Building a superpotential for the Lennard-Jones (10,6) potential, one function at a time

In the continuum in three dimensions, H = −∇² + V(r) (ħ = 1, mass ½), with V(r) = 1000(3/(2r¹⁰) − 5/(2r⁶)). Bound the lowest level E with ℓ = 0 and with ℓ = 1 by factorizing H. Errors are relative to the binding energy.

Bounds are rounded outwards (lower ones down, upper ones up). Errors come from the printed numbers, unless stated otherwise; those marked "under" are worst cases, rounded up.

For ℓ = 0 and any φ(r), let A = d/dr − 1/r + φ. On reduced radial functions H = A†A + L, where L = V + φ′ + 2φ/r − φ², so E ≥ inf L (Barta), as A†A ≥ 0. If the solution of Au = 0 has a finite norm and energy, it gives the upper bound ⟨L⟩. Maximizing inf L is a convex problem. Of 30 candidate terms, each step adds the one that does best and can be rounded and proved in interval arithmetic, with near ties going to the shorter formula. A few of the others, picked by rank, are compared with it, using unrounded and uncertified optima. The tables give each step's bounds, L at a few radii, and the time to round and prove the lower bound. Errors are measured from the middle of the node count's interval.

1. Alone, r e^(−4r²) leaves an error of 19%. Using e^(−5r) instead would make it about the same, and using 1/r⁵ instead would make it about the same. With φ = −146r e^(−4r²), L = 1500/r¹⁰ − 2500/r⁶ − 438e^(−4r²) + 1168r²e^(−4r²) − 21316r²e^(−8r²) ≥ −994, tightest at r ≈ 1.0.
2. Adding 1/√r removes 98% of the error. That gain would be about as large with 1/(2 + r), 99.7% with 1/r and 50% with 1/r⁵. With φ = −1434r e^(−4r²) + 24.18/√r, L = 1500/r¹⁰ − 2500/r⁶ + 36.27/r^(3/2) − 584.6724/r − 4302e^(−4r²) + 69348.24√r e^(−4r²) + 11472r²e^(−4r²) − 2056356r²e^(−8r²) ≥ −838.5, tightest at r ≈ 0.96 and 1.1.
3. Adding 1/r⁵ removes 73% of the error. That gain would be 7.5% as large with e^(−5r), 1.5% with r e^(−0.04r²) and under 1% with 1/(5 + r). With φ = −180r e^(−4r²) + 34.65/√r − 33.52/r⁵, L = 376.4096/r¹⁰ − 2399.44/r⁶ + 2322.936/r^(11/2) + 51.975/r^(3/2) − 1200.6225/r − 12067.2e^(−4r²)/r⁴ − 540e^(−4r²) + 12474√r e^(−4r²) + 1440r²e^(−4r²) − 32400r²e^(−8r²) ≥ −836.2, tightest at r ≈ 1.1.
4. Adding r/√(25 + r²) removes 97% of the error. That gain would be 99.8% as large with r/(25 + r²). With φ = 41r e^(−4r²) + 32.56/√r − 38.452/r⁵ + 15.224r/√(25 + r²), φ′ = 41(1 − 8r²)e^(−4r²) − 16.28/r^(3/2) + 192.26/r⁶ + 380.6/(25 + r²)^(3/2) and L ≥ −835.376, tightest at r ≈ 0.96 and 1.1.
5. Adding e^(−0.5r) removes 70% of the error. That gain would be 89% as large with r e^(−5r). With φ = 21.4r e^(−4r²) + 64/√r − 38.53/r⁵ + 5.887r/√(25 + r²) − 48.0958e^(−0.5r), φ′ = 21.4(1 − 8r²)e^(−4r²) − 32/r^(3/2) + 192.65/r⁶ + 147.175/(25 + r²)^(3/2) + 24.0479e^(−0.5r) and L ≥ −835.3561, tightest at r ≈ 0.97 and 1.1.

A validated node count gives −835.347762 < E < −835.347761.
step | lower | error | upper | error | L(0.9) | L(0.97) | L(1) | L(1.1) | time
1 | −994 | 19% | u ∉ L² | – | −409 | −963 | −994 | −827 | 30 ms
2 | −838.5 | 0.38% | ∞ | – | −792.2 | −838.2 | −836.8 | −837.7 | 50 ms
3 | −836.2 | 0.10% | −835.335 | 0.0015% | −834.46 | −835.62 | −835.68 | −835.15 | 70 ms
4 | −835.376 | 0.0034% | −835.347737 | 2.9×10⁻⁶% | −835.172 | −835.375 | −835.362 | −835.372 | 0.2 s
5 | −835.3561 | 0.0010% | −835.3477601 | under 3×10⁻⁷% | −835.2888 | −835.3555 | −835.3523 | −835.3557 | 0.3 s

Refitting without one term multiplies the final unrounded error by 5.8 (r e^(−4r²)), 6.2 (1/√r), 380 (1/r⁵), 15 (r/√(25 + r²)) and 3.5 (e^(−0.5r)). At step 3 the dual optimum (uncertified), the lowest-energy distribution that these terms can't rule out, puts probabilities 0.1776 and 0.8224 at r ≈ 0.9295 and 1.048. Its ⟨r⟩ ≈ 1.03 and ⟨V⟩ ≈ −915 compare with the true 1.03 and −913.

For ℓ = 1, L = V + φ′ + 4φ/r − φ².

1. Alone, a constant leaves an error of 20%. Using r/√(25 + r²) instead would make it about the same, and using r/(25 + r²) instead would make it about the same. With φ = 2, L = 1500/r¹⁰ − 2500/r⁶ + 8/r − 4 ≥ −997, tightest at r ≈ 1.0.
2. Adding r e^(−4r²) removes 98% of the error. That gain would be 90% as large with e^(−5r). With φ = 23.1 − 1313r e^(−4r²), L = 1500/r¹⁰ − 2500/r⁶ + 92.4/r − 533.61 − 6565e^(−4r²) + 60660.6r e^(−4r²) + 10504r²e^(−4r²) − 1723969r²e^(−8r²) ≥ −836.9, tightest at r ≈ 0.98 and 1.1.
3. Adding 1/r⁵ removes 23% of the error. That gain would be 44% as large with r e^(−5r). With φ = 28 − 672r e^(−4r²) − 16.73/r⁵, L = 1220.1071/r¹⁰ − 2483.27/r⁶ + 936.88/r⁵ + 112/r − 784 − 22485.12e^(−4r²)/r⁴ − 3360e^(−4r²) + 37632r e^(−4r²) + 5376r²e^(−4r²) − 451584r²e^(−8r²) ≥ −836.1, tightest at r ≈ 0.98 and 1.1.

A validated node count gives −833.443 < E < −833.442.
step | lower | error | upper | error | L(0.9) | L(0.97) | L(1) | L(1.1) | time
1 | −997 | 20% | ∞ | – | −397 | −963 | −996 | −830 | 20 ms
2 | −836.9 | 0.41% | ∞ | – | −760.8 | −836.5 | −836.4 | −836.7 | 50 ms
3 | −836.1 | 0.32% | −833.33 | 0.013% | −784.3 | −835.9 | −835.4 | −835.2 | 60 ms

At step 3 the dual optimum (uncertified), the lowest-energy distribution that these terms can't rule out, puts probabilities 0.70 and 0.30 at r ≈ 0.985 and 1.14. Its ⟨r⟩ ≈ 1.03 and ⟨V⟩ ≈ −915 compare with the true 1.03 and −913.

These factorizations alone put the excitation energy below 2.1.